Ten strictly correlated electrons in a dome-shaped dot with a power-law core

In the continuous plane, ten electrons have a density ρ that is the sum of a part ∝ (1 + r²/4)⁻⁵, holding 3, and a part ∝ √(1 − r²/16) for r < 4, holding 7. Pairs at distance d repel with w = 1/√(d² + 1). V is the least mean repulsion of any plan, a joint distribution of the 10 positions with density ρ.

Bounds on V are rounded outwards (lower ones down, upper ones up), and percentages come from the printed numbers unless stated otherwise.

A first bound uses only ∫r²ρ = 3·(4/3) + 7·6.4 = 48.8. As Σ_{i<j} d² = 10Σ|r_i|² − |Σr_i|², the mean d² of the 45 pairs is at most (2/9)·48.8 ≈ 10.84, and since w is falling and convex in d², V is at least 45 times w at that d²: V ≥ 13.0.

Upper bounds. The mean number N(r) within r is 1, 2, … at r = 0.564, 0.873, 1.18, 1.53, 1.90, 2.28, 2.65, 3.02, 3.42. Cut ρ into 2000 thin annuli of equal weight, deal them into 200 equally likely configurations, optimize each one's angles and rotate it at random. Placing electrons at N(r) = t, 1 + t, 2 + t, … for 0 < t < 1 gives V ≤ 16.1468, the zigzag t, 2 − t, 2 + t, 4 − t, 4 + t, … gives 16.1164, and annealing the deal gives 16.1152 (5 s).

Lower bounds. Suppose w ≥ g = u(r) + u(r′) + Σ_{l≤L} K_l(r, r′) cos lθ at all radii and mutual angles θ, where each kernel K_l is positive semidefinite. Summed over all pairs and self-pairs, its term is a sum of squared multipole moments, which average at least those of ρ (zero for l > 0). So V ≥ 9∫ρu + ½∬ρρK₀ − ½Σ∫ρK_l(r, r). A semidefinite program finds g in 18 radial splines, and interval arithmetic checks it everywhere, lowering it slightly where needed. Gaps to the best plan are relative to its repulsion:
L | unknowns | V ≥ | gap | time | g at r = r′ = 1.9
0 | 171 | 12.7209 | 21% | 3 s | 0.254
1 | 342 | 15.2779 | 5.2% | 9 s | 0.347 + 0.126 cos θ
2 | 513 | 15.9007 | 1.3% | 11 s | 0.389 + 0.180 cos θ + 0.045 cos 2θ
3 | 684 | 16.0579 | 0.36% | 12 s | 0.410 + 0.209 cos θ + 0.066 cos 2θ + 0.017 cos 3θ
4 | 855 | 16.0952 | 0.12% | 18 s | 0.420 + 0.224 cos θ + 0.078 cos 2θ + 0.024 cos 3θ + 0.005 cos 4θ
6 | 1197 | no gain | 0.12% | 22 s | 0.421 + 0.226 cos θ + 0.080 cos 2θ + 0.026 cos 3θ + 0.007 cos 4θ + 0.001 cos 5θ
Terms of g under 0.0005 in size are left out.

So 16.0952 ≤ V ≤ 16.1152. What follows is uncertified. In the best plan, multipole fluctuations account for 4% of the unrounded gap (l = 1), 7% (l = 2) and 4% (l = 3). The rest is any other l, w − g on the plan's pairs, and discretization.

The bound's derivative approximates the Kantorovich potential v = δV/δρ; a trap −v would balance the repulsion. The last three columns are averages over the best plan, for an electron at r and for the count within r:
r | N(r) | ρ | v − v(3.8) | outward force | distance to nearest neighbour | count's variance
0.24 | 0.20 | 1.1 | 2.39 | 0.23 | 1.0 | 0.16
0.42 | 0.59 | 0.98 | 2.34 | 0.37 | 1.1 | 0.24
0.75 | 1.59 | 0.70 | 2.17 | 0.60 | 1.1 | 0.24
1 | 2.42 | 0.52 | 2.00 | 0.72 | 1.1 | 0.24
1.4 | 3.64 | 0.33 | 1.69 | 0.80 | 1.3 | 0.23
1.7 | 4.47 | 0.25 | 1.45 | 0.83 | 1.3 | 0.25
2.1 | 5.53 | 0.20 | 1.12 | 0.81 | 1.6 | 0.49
2.5 | 6.60 | 0.17 | 0.808 | 0.74 | 1.9 | 0.44
2.8 | 7.41 | 0.15 | 0.593 | 0.68 | 2.2 | 0.24
3.2 | 8.47 | 0.13 | 0.335 | 0.61 | 2.2 | 0.26
3.6 | 9.41 | 0.092 | 0.109 | 0.53 | 2.5 | 0.24
3.8 | 9.78 | 0.066 | 0 | 0.50 | 2.7 | 0.17

How closely the rounded series for g follow w at r = r′ = 1.9 (rounded and not yet lowered, they can slightly exceed it):
θ | w | L = 1 | L = 2 | L = 4
15° | 0.896 | 0.469 | 0.602 | 0.723
30° | 0.713 | 0.456 | 0.567 | 0.650
45° | 0.567 | 0.436 | 0.516 | 0.556
60° | 0.466 | 0.410 | 0.457 | 0.467
75° | 0.397 | 0.380 | 0.397 | 0.396
90° | 0.349 | 0.347 | 0.344 | 0.347
105° | 0.315 | 0.314 | 0.303 | 0.314
120° | 0.291 | 0.284 | 0.277 | 0.291
150° | 0.263 | 0.238 | 0.256 | 0.263
180° | 0.254 | 0.221 | 0.254 | 0.255

Each program's dual is a relaxed pair distribution. In any plan 10 + 2⟨Σ_{i<j} cos lθ⟩ is a mean square, but these distributions need to keep it nonnegative only for l ≤ L:
l | L = 1 | L = 2 | L = 4 | plan
1 | 0.4 | 0.1 | 0.3 | 0.2
2 | −74 | 1.6 | 0.4 | 0.4
3 | 36 | −63 | 4 | 2.9
4 | 81 | 44 | 6 | 7
5 | −26 | 10 | −8 | 0.9
6 | −43 | 55 | 43 | 25

Some of the plan's configurations, as radii and angles from the outermost, with their repulsion before rounding:
3.5 at 0°, 3.2 at 147°, 3.0 at 263°, 2.6 at 80°, 1.9 at 201°, 1.6 at 316°, 1.4 at 31°, 1.1 at 131°, 0.83 at 249°, 0.17 at 42°: repulsion 16.1
3.9 at 0°, 3.0 at 151°, 2.9 at 271°, 2.4 at 90°, 2.1 at 209°, 1.6 at 36°, 1.5 at 323°, 0.93 at 143°, 0.80 at 251°, 0.29 at 38°: repulsion 16.1
3.8 at 0°, 3.2 at 163°, 2.8 at 279°, 2.5 at 99°, 2.0 at 219°, 1.7 at 44°, 1.4 at 330°, 1.0 at 152°, 0.70 at 257°, 0.38 at 60°: repulsion 16.1
3.9 at 0°, 3.1 at 166°, 2.7 at 285°, 2.3 at 107°, 2.1 at 224°, 1.9 at 49°, 1.3 at 339°, 0.90 at 162°, 0.72 at 264°, 0.46 at 63°: repulsion 16.1
3.5 at 0°, 3.4 at 179°, 2.7 at 288°, 2.7 at 108°, 1.9 at 231°, 1.9 at 51°, 1.2 at 338°, 1.2 at 158°, 0.53 at 260°, 0.52 at 80°: repulsion 16.1